Bounds from closed walks for the mass-imbalanced Hubbard model on the strained honeycomb lattice at n = 1

Spin-½ electrons move on an infinite two-dimensional lattice with sites A and B in each cell. Each cell's bonds, with the far end's cell offset in brackets, are of two types:
  α (zigzag chains): B–A(1,0), B–A(0,1), with t↑ = 1, t↓ = 0.2
  β (between chains): A–B, with t↑ = 1.4, t↓ = 0.28
Each site has three bonds.

  H = Σ_bonds [−t↑ T↑_ij − t↓ T↓_ij] + Σ_sites U d_i,

with T↑_ij = c†_i↑ c_j↑ + h.c., T↓_ij = c†_i↓ c_j↓ + h.c., n_i = n_i↑ + n_i↓ and d_i = n_i↑ n_i↓. Here U = 6. There is n = 1 electron per site, with any magnetization, and e is the ground-state energy per site. What do closed walks prove about e and ⟨d⟩?

Bounds are rounded outwards (lower ones down, upper ones up). Gaps come from the printed bounds, as does the percentage after “at least”, which is rounded down.

The Langer–Mattis bound. The lattice is bipartite, with A on one side and B on the other, so averaging over particle–hole conjugation makes every ⟨n_iσ⟩ = ½. Then b_iσ = (2n_i,−σ − 1)c_iσ has {b, b†} = 1 and ⟨{c, b†}⟩ = 0, so c and b obey Pauli's principle as two orbitals would. Since d = (c†b + b†c)/4 + n_σ/2, H is quadratic in them apart from U/4 per site, and a level ε of the spin-up hopping matrix gives the block [[ε, 1.25], [1.25, 0]] for spin up and 0.2 times that for spin down, with U shared in the ratio of the hoppings. Filling the negative levels gives
  e ≥ 1.5 − avg √(0.36ε² + 2.25),
where avg is the mean over that matrix's spectrum. Freezing the down spins on either sublattice, with equal probability, puts the up spins in a staggered potential ±3, so
  e ≤ 1.5 − avg √(0.25ε² + 2.25).

At wave vector k the levels solve ε² − 3.96 − 2.8 cos k₁ − 2.8 cos k₂ − 2 cos(k₁ − k₂) = 0. Let w count the walks of j steps to each site, weighted by the product of their t. Then Σw², averaged over the start, is M_2j = avg ε^2j.
  From A (and likewise B), by j:
    1: 1.4 on B; 1 on B(−1,0), B(0,−1). Σw² = 3.96.
    2: 3.96 on A; 1.4 on A(−1,0), A(0,−1), A(0,1), A(1,0); 1 on A(−1,1), A(1,−1). Σw² = 25.5216.
    3: 8.344 on B; 6.92 on B(−1,0), B(0,−1); 2.8 on B(−1,−1), B(−1,1), B(1,−1); 1.96 on B(0,1), B(1,0); 1.4 on B(−2,0), B(0,−2); 1 on B(−2,1), B(1,−2). Σw² ≈ 202.52.
    4: 25.5216 on A; 13.888 on A(−1,0), A(0,−1), A(0,1), A(1,0); 11.84 on A(−1,1), A(1,−1); 3.92 on A(−1,−1), A(1,1); 2.8 on A(−2,1), A(−1,2), A(1,−2), A(2,−1); 1.96 on A(−2,0), A(0,−2), A(0,2), A(2,0); 1 on A(−2,2), A(2,−2). Σw² ≈ 1782.7.
Carried on to j = 6, this gives M_2 = 3.96, M_4 = 25.5216, M_6 ≈ 202.52, M_8 ≈ 1782.7, M_10 ≈ 16650 and M_12 ≈ 161510. Numbers marked ≈ are rounded from exact fractions, which the later steps use.

In x = ε², the square root has negative even derivatives and positive odd ones. So Gauss's quadrature overestimates its mean, and Radau's, with an extra node at x = 0, underestimates it.
  One Gauss node, at M_2: e ≥ 1.5 − √(0.36 × 3.96 + 2.25) ≥ −0.4172.
  One Radau node, at M_4/M_2 = 5317/825 with weight M_2²/M_4 = 3267/5317: 1.5 − (2050/5317) × 1.5 − (3267/5317)√(0.25 × 5317/825 + 2.25) gives e ≤ −0.2857.
More nodes are zeros of the orthogonal polynomials P_(j+1) = εP_j − a_j P_(j−1), with a_j = 3.96, 82/33, 130747/33825, ≈2.2435, ≈3.4977, ≈2.5629. An equation with ≈ has rounded coefficients, and the nodes solve the exact one. Each sum is of weight × square root, and its bound is certified from unrounded values.
  Gauss, to M_6: 25625x² − 264200x + 392241 = 0 at 1.79829 and 8.51195; 0.67801 × 1.70217 + 0.32199 × 2.30528 ≈ 1.89637, so e ≥ −0.3964.
  Radau, to M_8: x² − 12.554x + 29.766 ≈ 0 at 3.17315 and 9.38061; 0.18729 × 1.50000 + 0.59022 × 1.74450 + 0.22249 × 2.14363 ≈ 1.78751, so e ≤ −0.2875.
  Gauss, to M_10: x³ − 16.051x² + 65.828x − 53.539 ≈ 0 at 1.07733, 4.96517 and 10.00898; 0.45847 × 1.62414 + 0.38742 × 2.00934 + 0.15411 × 2.41935 ≈ 1.89592, so e ≥ −0.3960.
  Radau, to M_12: x³ − 18.614x² + 98.002x − 129.83 ≈ 0 at 2.00788, 6.23311 and 10.37337; 0.11005 × 1.50000 + 0.48952 × 1.65891 + 0.28421 × 1.95148 + 0.11622 × 2.20076 ≈ 1.78755, so e ≤ −0.2875.
Walks of 16, 24 or 32 steps give −0.3960 ≤ e ≤ −0.2875, in <0.1 s. By Radau's rule the lower formula is at most −0.3959.

Anderson's bound instead spreads one cell of H − μN over equivalent terms of an operator h on the sites A01 B01 A02 B10 A11 B11, numbered from 1, and takes its lowest level over all particle numbers. Sites are named by position, so B10 is site B of cell (1,0). The best weights, at μ = 2.97, round to
  h = −0.19(T↓_23 + T↓_45)/2 − 0.21 T↓_25 − 0.28(T↓_12 + T↓_56)/2 − 0.92(T↑_23 + T↑_45)/2 − 1.08 T↑_25 − 1.4(T↑_12 + T↑_56)/2 + 0.87(d_1 + d_6)/2 + 11.09(d_2 + d_5)/2 + 0.04(d_3 + d_4)/2 − 0.41(n_1 + n_6)/2 − 5.53(n_2 + n_5)/2.
With 0, 1, 2, … electrons the lowest levels are about 0.00, −4.03, −6.08, −6.47, −6.658, −6.675, −6.680, −6.655, −6.62, −6.40, −5.99, −3.92, 0.12. The proved minimum gives e ≥ [−6.6800 + 2.97 × 2]/2 = −0.3700.
Below, U varies, and the best bounds' gap is relative to |upper bound|. The upper bound is the better of the frozen state and a staggered Fermi sea.
U | Langer–Mattis | cluster | upper bound | gap
1.5 | −0.7914 | −0.8686 | −0.7118 | 11%
3 | −0.6049 | −0.6340 | −0.4580 | 32%
6 | −0.3960 | −0.3700 | −0.2875 | 29%
12 | −0.2243 | −0.1889 | −0.1583 | 19%
24 | −0.1170 | −0.0938 | −0.0816 | 15%
The cluster is better at U = 6, 12 and 24. At large U the two formulas tend to −2.8512/|U| and −1.98/|U|.

At U = 6, a matrix-product state of bond dimension 120 on independent strips improves the upper bound to −0.3036, so at least 14% of the gap between the two 32-step bounds lies on the upper side. Thus −0.3700 ≤ e ≤ −0.3036. The lower bound comes from the cluster, as worked above. Since e is concave in U with slope ⟨d⟩, the chord to U = 12 gives ⟨d⟩ ≥ (−0.1889 + 0.3036)/6 ≥ 0.019, and that to U = 3 gives ⟨d⟩ ≤ (−0.3036 + 0.6049)/3 ≤ 0.101. Uncertified, the lower formula's slope is 0.048, and the best trial state has 0.042.